The best order of 7 unequal ions on a ring

7 classical particles move on a circle of radius 1: 1 of kind A (charge q = 1), 2 of kind B (charge q = 3), 3 of kind C (charge q = 4) and 1 of kind D (charge q = 9). A pair at chord distance r adds qq′/r. Find the order in the ground state, and enclose its energy E₀.

Bounds, including the cost of other orders, are rounded outwards (lower ones down, upper ones up), and the closest rival's energy down and its slack up. Percentages come from the printed bounds.

Clusters first. Each pair is best off diametrically opposite, which gives AB 2 × 1.5, AC 3 × 2, AD 1 × 4.5, BB 1 × 4.5, BC 6 × 6, BD 2 × 13.5, CC 3 × 8, CD 3 × 18. So E₀ ≥ 159. The sum of a triple's three such pair energies has the minimum (certified as below) ABB 8.437 (×1), ABC 10.611 (×6), ABD 21.231 (×2), ACC 13.321 (×3), ACD 26.573 (×3), BBC 19.019 (×3), BBD 35.587 (×1), BCC 23.051 (×6), BCD 42.503 (×6), CCC 27.713 (×1), CCD 50.162 (×3). Each pair lies in 5 triples, and dividing the total by 5 gives E₀ ≥ 179.68. The 35 clusters of 4, divided by 10, give 196.29. The 21 clusters of 5, divided by 10, give 210.29.

In a fixed cyclic order a pair's angle θ stays between 0 and 2π, and with r = 2 sin(θ/2) its energy has a second derivative of at least (1/8)qq′. Under shifts δ with Σqδ = 0, the pairs' Taylor terms ½ × (1/8)qq′(δ − δ′)² add up to (7/4)Σqδ², as Σq = 28. So trial angles with net torques G (per radian) bound their whole order by E ≥ E_trial − Σ (1/7)G²/q. Take ACBCCBD at 0, 37.9, 86.7, 135.3, 188.9, 238.7, 306.7 degrees. For each later particle, a row gives the distance, the pair energy and the torque on that particle, each calculated from the angles.
A₁ | 0.649, 6.158718, 8.969 | 1.373, 2.185145, 1.157 | 1.85, 2.162447, 0.445 | 1.994, 2.006047, −0.078 | 1.743, 1.72089, −0.484 | 0.897, 10.032568, −9.995
C₂ | 0.826, 14.524173, 16.009 | 1.503, 10.648718, 4.678 | 1.936, 8.263202, 1.069 | 1.967, 6.100218, −0.56 | 1.429, 25.193406, −12.336
B₃ | 0.823, 14.580293, 16.146 | 1.556, 7.709673, 3.11 | 1.941, 4.637761, 0.578 | 1.879, 14.3664, −2.614
C₄ | 0.902, 17.743177, 17.563 | 1.57, 7.64549, 3.019 | 1.994, 18.050811, 0.679
C₅ | 0.842, 14.250569, 15.35 | 1.713, 21.021478, 6.34
B₆ | 1.118, 24.141937, 17.896
particle | G | slack
A₁ | −0.014 | 2.8×10⁻⁵
C₂ | 0.109 | 0.00042
B₃ | −0.054 | 0.00014
C₄ | 0.008 | 2.3×10⁻⁶
C₅ | −0.026 | 2.4×10⁻⁵
B₆ | 0.007 | 2.3×10⁻⁶
D₇ | −0.03 | 1.4×10⁻⁵
The rows' pair energies sum to 24.265815 + 64.729717 + 41.294127 + 43.439478 + 35.272047 + 24.141937. The minimum for ACBCCBD is therefore in [233.14249, 233.14313].

trial for ACBCCBD | lower | upper | gap/E₀
equal spacing | 210 | 237 | 12%
equilibrium rounded to 5° | 231.0 | 233.4 | 1.0%
equilibrium rounded to 1° | 233.094 | 233.149 | 0.024%
equilibrium rounded to 0.1° | 233.14249 | 233.14313 | 0.00027%
Measured from the final upper bound, the cluster bounds leave 32%, 23%, 16% and 9.8%.

The closest rival, ABCCCBD, taken at 0, 33.5, 82.2, 135.8, 189.6, 239.4, 307.4, has the torques 0.023, −0.066, 0.053, 0.01, −0.053, 0.052, −0.019, so it can't go below its energy less its slack, 233.14620 − 0.00063 = 233.14557. Certifying all 30 orders (up to rotation and reflection) at their equilibria, in interval arithmetic, took 0.05 s. The table has the lowest 14 and the highest two.
rank | order | spacings, each to the nearest degree | E, at least
1 | ACBCCBD | 38, 49, 49, 54, 50, 68, 53 | 233.143052
2 | ABCCCBD | 33, 49, 54, 54, 50, 68, 53 | 233.14614
3 | ACCCBBD | 38, 54, 54, 49, 45, 68, 53 | 233.14733
4 | ACCBCBD | 38, 54, 49, 49, 50, 68, 53 | 233.14827
5 | ABCCBCD | 33, 49, 53, 49, 49, 74, 53 | 233.282
6 | ACBCBCD | 38, 49, 48, 49, 49, 74, 53 | 233.284
7 | ABCBCCD | 33, 49, 48, 49, 55, 74, 53 | 233.313
8 | ACCBBCD | 38, 54, 48, 44, 49, 74, 53 | 233.321
9 | ABBCCCD | 33, 44, 48, 54, 55, 74, 52 | 233.346
10 | ACBDBCC | 36, 49, 68, 68, 50, 53, 36 | 233.346
11 | ACBBCCD | 38, 48, 44, 48, 54, 74, 53 | 233.347
12 | ABDBCCC | 32, 67, 68, 50, 54, 53, 36 | 233.366
13 | ACCBBDC | 36, 53, 49, 45, 68, 73, 36 | 233.456
14 | ACBCBDC | 36, 48, 48, 50, 68, 73, 36 | 233.466
29 | ABBCDCC | 31, 43, 49, 74, 74, 54, 35 | 233.804
30 | ABCCDCB | 31, 48, 54, 74, 73, 49, 31 | 233.870
The first equilibrium's energy is at most 233.143053. So 233.143052 ≤ E₀ ≤ 233.143053, and the ground state is ACBCCBD. Any inequivalent order costs at least 0.0030 more, about 0.0013% of E₀.